Anticommutation bounds for the XY model on a 10-site fragment of the triangular lattice

With Pauli matrices X, Y, Z on 10 sites, H is the sum of
4XᵢXⱼ + YᵢYⱼ on i–j = 1–2, 2–3, 2–4, 3–4, 3–5, 4–5, 5–6, 6–7, 6–8, 7–8, 7–9, 8–9, 9–10
Bound its lowest eigenvalue E₀.

Bounds, including those on the stars' eigenvalues, are rounded outwards (lower ones down, upper ones up). Percentages come from the printed bounds.

The 26 terms alone give E₀ ≥ −13×4 − 13×1 = −65. If strings P anticommute in pairs, (Σ cP)² = Σ c². Split H into such groups, and add up their minima:
  4X₁X₂ + Y₂Y₃ ≥ −√17
  Y₁Y₂ + 4X₂X₄ ≥ −√17
  4X₂X₃ + Y₂Y₄ ≥ −√17
  4X₃X₄ + Y₄Y₅ ≥ −√17
  Y₃Y₄ + 4X₃X₅ ≥ −√17
  Y₃Y₅ + 4X₄X₅ ≥ −√17
  4X₅X₆ + Y₆Y₇ ≥ −√17
  Y₅Y₆ + 4X₆X₇ ≥ −√17
  4X₆X₈ + Y₇Y₈ ≥ −√17
  Y₆Y₈ + 4X₇X₈ ≥ −√17
  4X₇X₉ + Y₉Y₁₀ ≥ −√17
  Y₇Y₉ + 4X₈X₉ ≥ −√17
  Y₈Y₉ + 4X₉X₁₀ ≥ −√17
So E₀ ≥ −13×√17 ≥ −53.601.

Or split H into stars, each with half of each of one site's bonds. Their lowest eigenvalues are at least −2.5 for {1,10} and −6.106 for {2…9}, so E₀ ≥ −53.848.

From above, take a stabilizer state with X₁X₂ = X₂X₃ = X₂X₄ = X₃X₅ = X₅X₆ = X₆X₇ = X₆X₈ = X₇X₉ = X₉X₁₀ = −1. Then X₄X₅ = X₂X₃·X₂X₄·X₃X₅ = −1, X₈X₉ = X₆X₇·X₆X₈·X₇X₉ = −1, X₃X₄ = X₂X₃·X₂X₄ = +1 (frustrated) and X₇X₈ = X₆X₇·X₆X₈ = +1 (frustrated). The other 13 terms average 0, as each anticommutes with one of these (Y₁Y₂ with X₂X₃, Y₂Y₃ with X₁X₂, Y₂Y₄ with X₁X₂, Y₃Y₄ with X₂X₃, Y₃Y₅ with X₂X₃, Y₄Y₅ with X₂X₄, Y₅Y₆ with X₃X₅, Y₆Y₇ with X₅X₆, …). So E₀ ≤ −11×4 + 2×4 = −36.

Diagonalization certifies −36.67032 ≤ E₀ ≤ −36.67031. Relative to that upper bound, the groups are 46% off, the stars 47% and the stabilizer state 1.8%. A moment bound minimizes ⟨H⟩ requiring only ⟨O†O⟩ ≥ 0, for O in the span of 1 and:
  the 30 single Paulis (51 moments after symmetry): E₀ ≥ −45.001, 23% off
  the 26 terms, knowing only which anticommute (Lovász): E₀ ≥ −53.601, 46% off
  the terms, with their true products (81 moments): E₀ ≥ −37.263, 1.6% off
  + all strings on a site or bond (321 moments, 0.2 s): E₀ ≥ −36.821, 0.41% off
  + products of touching terms (518 moments, 0.4 s): E₀ ≥ −36.6720, 0.0046% off
  + products of any two terms (1339 moments, 11 s): E₀ ≥ −36.6704, <0.001% off

Uncertified means of each type of term:
term | Lovász | last relaxation | a ground state
XX | −0.970 | −0.680 | −0.680
YY | −0.243 | −0.100 | −0.100